Ising model on the checkerboard lattice, with J₁, J₂, J₂′, Y and h

The infinite checkerboard lattice consists of the integer points (x, y) with x + y odd, with metric R² = x² + y². Only symmetries that also keep the grid of points with x and y both even count. Each site has a spin σ = ±1, and H = Σ J σᵢσⱼ + Σ Y σᵢσⱼσₖσₗ − Σ h σᵢ, counting each pair once, with couplings labelled by symmetry class. Y acts on every image of the square (1,0), (0,1), (2,1), (1,2) (1/2 per site).

class | R² | example | pairs per site
1 | 2 | (1,0) to (0,1) | 2
2 | 4 | (−1,0) to (1,0) | 1
2′ | 4 | (0,1) to (2,1) | 1

Bound the ground-state energy per site, E₀, for (J₁, J₂, J₂′, Y, h) = (5, 2, 4, 2, 17), (3, −3, 2, −1, 12), (−10, 11, 4, 5, 7), (4, 3, 2, −1, 1) and (3, 1, 1, −1, 1).

With spatial averages M = ⟨σ⟩, C = ⟨σᵢσⱼ⟩ and U = ⟨σᵢσⱼσₖσₗ⟩, the energy per site is E = 2J₁C₁ + J₂C₂ + J₂′C₂′ + (1/2)YU − hM. An inequality that holds in every state of a small cluster can be averaged over all the cluster's symmetry images. That makes it a linear constraint on these moments in any configuration, periodic or not. Below, a, b, c, … are the values on a cluster's sites, in order, and brackets give the classes of their pairs. Each step adds a constraint that the last optimum violates, and minimizes E again. The steps were picked from a wider search, with the final certificate known.

For (5, 2, 4, 2, 17), E = −17M + 10C₁ + 2C₂ + 4C₂′ + U. Term by term, E ≥ −34 at the moments (M, C₁, C₂, C₂′, U) = (1, −1, −1, −1, −1).
On the pair a (1,0), b (0,1) [in class 1], L₁ = ⟨(1−a)(1−b)⟩ = 1 − 2M + C₁ ≥ 0. It was −2 at the last optimum; now linear programming gives E ≥ −17 at (0, −1, −1, −1, −1).
On the right triangle a (1,0), b (0,1), c (2,1) [ab, ac in class 1; bc in 2′], ⟨(a+b+c)²⟩ = 3 + 4C₁ + 2C₂′ ≥ 1, as the sum is odd, so L₂ = 1 + 2C₁ + C₂′ ≥ 0. It was −2; now E ≥ −31/2 at (1/2, 0, −1, −1, −1).
On (0,1), (2,1) [in class 2′], L₃ = ⟨(1−a)(1−b)⟩ = 1 − 2M + C₂′ ≥ 0. It was −1; now E ≥ −40/3 at (1/3, −1/3, −1, −1/3, −1).
On (−1,0), (1,0) [in class 2], L₄ = ⟨(1−a)(1−b)⟩ = 1 − 2M + C₂ ≥ 0. It was −2/3; now E ≥ −12 at (1/3, −1/3, −1/3, −1/3, −1).
On the square a (1,0), b (0,1), c (2,1), d (1,2) [ab, ac, bd, cd in 1; ad, bc in 2′], ⟨(a+b+c+d−1)²⟩ = 5 − 8M + 8C₁ + 4C₂′ ≥ 1, so L₅ = 1 − 2M + 2C₁ + C₂′ ≥ 0. It was −2/3; now E ≥ −19/2 at (1/2, 0, 0, 0, −1).
The certificate is E + 19/2 = (5/2)L₁ + (1/4)L₃ + 2L₄ + (15/4)L₅ + (1 + U), in which no term is negative. From above, a search of periodic cells suggests σ = −1 only at (0,1), with periods (2,2), (2,−2) (4-site √2×√2 cell). Per cell 4 of 8, 2 of 4 and 2 of 4 pairs are antiparallel, which matches the optimum, so E₀ = −19/2.
Relative to the ordering energy (a uniformly random configuration’s energy minus this one’s), 19/2, the gap went 258%, 79%, 63%, 40%, 26%, 0, and dropping one constraint reopens it to 26% (L₁), 5.3% (L₃), 21% (L₄) or 26% (L₅). For general couplings the multipliers are (h − 2J₂ − 2J₂′)/2 on L₁, (2J₂′ + h − 4J₁ − 2J₂)/4 on L₃, J₂ on L₄, (4J₁ + 2J₂ + 2J₂′ − h)/4 on L₅ and Y/2 on (1 + U). Varying h alone, the proof holds for 16 ≤ h ≤ 32.

For (3, −3, 2, −1, 12), E = −12M + 6C₁ − 3C₂ + 2C₂′ − (1/2)U. With L₁ to L₅, E ≥ −19/2 at (1/2, 0, 1, 0, 1).
On the square a (1,0), b (0,1), c (2,1), d (1,2), add these lines, whose means follow the arrows:
  −2(a + b + c + d) → −8M
  ab + ac + bd + cd → 4C₁
  ad + bc → 2C₂′
  −abcd → −U
Over 2⁴ states the least sum is −3, so L₆ = 3 − 8M + 4C₁ + 2C₂′ − U ≥ 0. It was −2; now E ≥ −17/2 at (1/2, 0, 1, 0, −1).
The certificate is E + 17/2 = 3L₁ + (1/2)L₃ + (1/2)L₅ + (1/2)L₆ + 3(1 − C₂). Take σ = −1 only where y ≡ 0 mod 4 (4-site cell). Per cell 4 of 8, 0 of 4 and 2 of 4 pairs are antiparallel, which matches the optimum, so E₀ = −17/2.
Relative to the ordering energy, 17/2, the gap went 12%, 0, and dropping one constraint reopens it to 12% (L₁) or 12% (L₆). Dropping just L₃ or L₅ costs nothing. The simpler choice of σ = +1 everywhere has moments (1, 1, 1, 1, 1), so the certificate's nonzero term is L₅ = 2, and it lies (1/2)·2 = 1 above the lower bound.

For (−10, 11, 4, 5, 7), E = −7M − 20C₁ + 11C₂ + 4C₂′ + (5/2)U. With L₁ to L₆, E ≥ −75/2 at (0, 1, −1, −1, −1).
On (−1,0), (1,0), (0,1) [ac, bc in 1; ab in 2], (a+b−c)² ≥ 1 gives L₇ = 1 − 2C₁ + C₂ ≥ 0. It was −2; now E ≥ −35/2 at (0, 0, −1, −1, −1).
On the square a (1,0), b (0,1), c (2,1), d (1,2) [ab, ac, bd, cd in 1; ad, bc in 2′; abcd in U], ⟨(1−a)(1+b)(1+c)(1−d) + (1+a)(1−b)(1−c)(1+d)⟩ = 2 − 8C₁ + 4C₂′ + 2U, so L₈ = 1 − 4C₁ + 2C₂′ + U ≥ 0. It was −2; now E ≥ −27/2 at (0, 0, −1, 0, −1).
The certificate is E + 27/2 = (7/2)L₄ + 6L₇ + 2L₈ + (3/2)(1 + C₂) + (1/2)(1 + U). Take σ = −1 only at (1,0), (0,1), (1,2), (2,3), with periods (4,0), (0,4) (8-site 2×2 cell). Per cell 8 of 16, 8 of 8 and 4 of 8 pairs are antiparallel, which matches the optimum, so E₀ = −27/2.
Relative to the ordering energy, 27/2, the gap went 178%, 30%, 0, and dropping one constraint reopens it to 26% (L₄), 81% (L₇) or 30% (L₈). As C₂′ = −L₇ + (1/2)L₈ + (1 + C₂) − (1/2)(1 + U), any configuration within ε of E₀ has −ε ≤ C₂′ ≤ (2/3)ε.

For (4, 3, 2, −1, 1), E = −M + 8C₁ + 3C₂ + 2C₂′ − (1/2)U. With L₁ to L₈, E ≥ −19/2 at (0, −1, −1, 1, 1).
On the sites of L₇, (a+b+c)² ≥ 1 gives L₉ = 1 + 2C₁ + C₂ ≥ 0. It was −2; now E ≥ −11/2 at (0, 0, −1, −1, 1).
The certificate is E + 11/2 = (3/2)L₂ + (1/2)L₅ + 2L₉ + (1 + C₂) + (1/2)(1 − U). Take σ = −1 only where x + y ≡ 1 mod 4 (4-site √2×√2 cell). Per cell 4 of 8, 4 of 4 and 4 of 4 pairs are antiparallel, which matches the optimum, so E₀ = −11/2.
Relative to the ordering energy, 11/2, the gap went 73%, 0, and dropping one constraint reopens it to 18% (L₂) or 73% (L₉). Dropping just L₅ costs nothing. For general couplings the multipliers are (2J₂′ − h)/2 on L₂, h/2 on L₅, J₁ − J₂′ on L₉, J₂ + J₂′ − J₁ on (1 + C₂) and −Y/2 on (1 − U). Varying h alone, the proof holds for 0 ≤ h ≤ 4.

For (3, 1, 1, −1, 1), E = −M + 6C₁ + C₂ + C₂′ − (1/2)U. With L₁ to L₉, E ≥ −9/2 at (0, −1, 1, 1, 1).
The certificate is E + 9/2 = (1/2)L₂ + (1/2)L₅ + L₉ + 2(1 + C₁) + (1/2)(1 − U). Take σ = −1 only where x ≡ 0 mod 2 (2-site cell). Per cell 4 of 4, 0 of 2 and 0 of 2 pairs are antiparallel, which matches the optimum, so E₀ = −9/2.
Relative to the ordering energy, 9/2, dropping one constraint reopens the gap to 22% (L₂) or 44% (L₉). Dropping just L₅ costs nothing. As C₂ = 1 + L₉ − 2(1 + C₁), and C₂ ≤ 1 always, any configuration within ε of E₀ has 1 − ε ≤ C₂ ≤ 1.

The searches whose results were kept took 0.04 s, with candidate clusters and inequalities already listed.